Band bottom of a hexagonal array of quantum dots with plane group p31m

A particle in the infinite continuum has H = −∇²/(4π²) + V. The cell is spanned by two unit vectors 120° apart. With centres in fractional coordinates, V = −2.5 in discs of radius 0.12 centred at (0, 0.7), (0.3, 0.3) and (0.7, 0); V = −1 in discs of radius 0.09 centred at (1/3, 2/3) and (2/3, 1/3); and V = 0 elsewhere. Bound its least energy E₀.

Bounds are rounded outwards (lower ones down, upper ones up), and each term in a sum's upper bound is rounded up. Percentage widths come from the printed numbers.

The discs fill f = 3×π×0.12²/(√3/2) ≈ 0.156712 and 2×π×0.09²/(√3/2) ≈ 0.05877 of the cell. So ⟨V⟩ ≈ −0.45055, its variance is σ² ≈ 0.8352, and −2.5 ≤ E₀ ≤ −0.450. Wave vectors are listed in the reciprocal basis, so exp(2πi G·r) is periodic for integers G = (h, j), and |G|² = (4/3)[h² + hj + j²]. The ground state is periodic, and every wave but the constant has kinetic energy t = |G|² ≥ 4/3. Temple's bound fails, since 4/3 − 2.5 doesn't exceed ⟨V⟩. Capping all those t at 4/3 lowers H to 4/3 + V minus 4/3 times the projector on the constant. So E is a lower bound if 4/3 + V − E is positive, with harmonic mean at least 4/3. At E = −1.521 that mean is 1/(0.156712/(4/3 − 0.979) + 0.05877/(4/3 + 0.521) + 0.784518/(4/3 + 1.521)) ≈ 1.3354.

The Fourier coefficients are V(G) = Σ V f F S, where F = 2J₁(x)/x at x = 2π|G| × radius, and S is the mean of exp(−2πi G·r) over the centres. Let w sum |V(G)|² over a set of equivalent G, so that by Parseval the w total σ². Off the constant, H ≥ t − 2.5, so by the Schur complement any E below −7/6 with Σ w/(t − 2.5 − E) ≤ ⟨V⟩ − E is a lower bound. Try E = −1.171, with F and w calculated from unrounded values:

G | count | t | x | F | S | w | w/(t − 1.329) ≤
(1, 0) | 6 | 4/3 | 0.87, 0.65 | 0.908, 0.948 | 0.127, −0.5 | 0.00182866 | 0.4220
(1, 1) | 6 | 4 | 1.51, 1.13 | 0.741, 0.848 | −0.476 + 0.830i, 1 | 0.39556 | 0.1481
(2, 0) | 6 | 16/3 | 1.74, 1.31 | 0.666, 0.801 | −0.206, −0.5 | 0.0359 | 0.0090
(2, 1) | 12 | 28/3 | 2.30, 1.73 | 0.468, 0.671 | −0.103 + 0.317i, −0.5 | 0.05846 | 0.0074
(3, 0) | 6 | 12 | 2.61, 1.96 | 0.358, 0.591 | 0.873, 1 | 0.1481 | 0.0139
(2, 2) | 6 | 16 | 3.02, 2.26 | 0.221, 0.483 | −0.436 − 0.709i, 1 | 0.0231 | 0.0016
(3, 1) | 12 | 52/3 | 3.14, 2.35 | 0.182, 0.450 | 0.270 − 0.196i, −0.5 | 0.00277 | 0.0002
(4, 0) | 6 | 64/3 | 3.48, 2.61 | 0.083, 0.358 | 0.539, −0.5 | 0.000298 | 0.0001

The remaining 0.169, or 20% of σ², has t ≥ 76/3 and adds at most 0.0071. The total, 0.6094, is under ⟨V⟩ − E ≥ 0.7204, so E₀ ≥ −1.171, which beats −1.521.

Now keep all waves below t = Λ, and write [g] for a function's matrix in them. Schur's bound subtracts ([V²] − [V]²)/(Λ − 2.5 − E) from [V]. Capping the kinetic energy at Λ replaces [V] by [1/(Λ + V − E)]⁻¹ − Λ + E, since a positive g is at least [1/g]⁻¹. Either way, E is a lower bound if t plus that matrix has no eigenvalue below E.

waves | Λ | Ritz (upper) | Schur | capped | width/(⟨V⟩ − E₀) | time
1 | 4/3 | −0.45 | −1.80 | −1.53 | 638% | 7 ms
7 | 4 | −0.45 | −0.82 | −0.77 | 189% | 6 ms
19 | 28/3 | −0.582 | −0.670 | −0.655 | 43% | 7 ms
73 | 28 | −0.6176 | −0.6266 | −0.6263 | 5.1% | 31 ms
199 | 76 | −0.6195 | −0.6215 | −0.6215 | 1.2% | 0.2 s
595 | 676/3 | −0.61996 | −0.62038 | −0.62038 | 0.25% | 3.4 s

So −0.62038 ≤ E₀ ≤ −0.61996. The table's percentages take ⟨V⟩ − E₀ as 0.16941. From 73 waves on, the width falls about as Λ^−1.5. The Ritz state has kinetic energy 0.21, and 32% and 4.3% of its weight in the two sets of discs, which fill 16% and 5.9%.

Second-order perturbation theory has Σw/t ≈ 0.0014 + 0.0989 + 0.0067 + 0.0063 + 0.0123 + 0.0014 + 0.0002 + 1×10⁻⁵, plus at most 0.0067. Its energy, in [−0.585, −0.577], is provably too high.

At other strengths:

V scaled by | ⟨V⟩ | capped, one wave | E₀ from 199 waves
−1 | 0.451 | 0.179 | [0.3490, 0.3501]
0.25 | −0.113 | −0.166 | [−0.1214, −0.1212]
1 | −0.451 | −1.521 | [−0.6215, −0.6195]
4 | −1.802 | −8.903 | [−5.322, −5.286]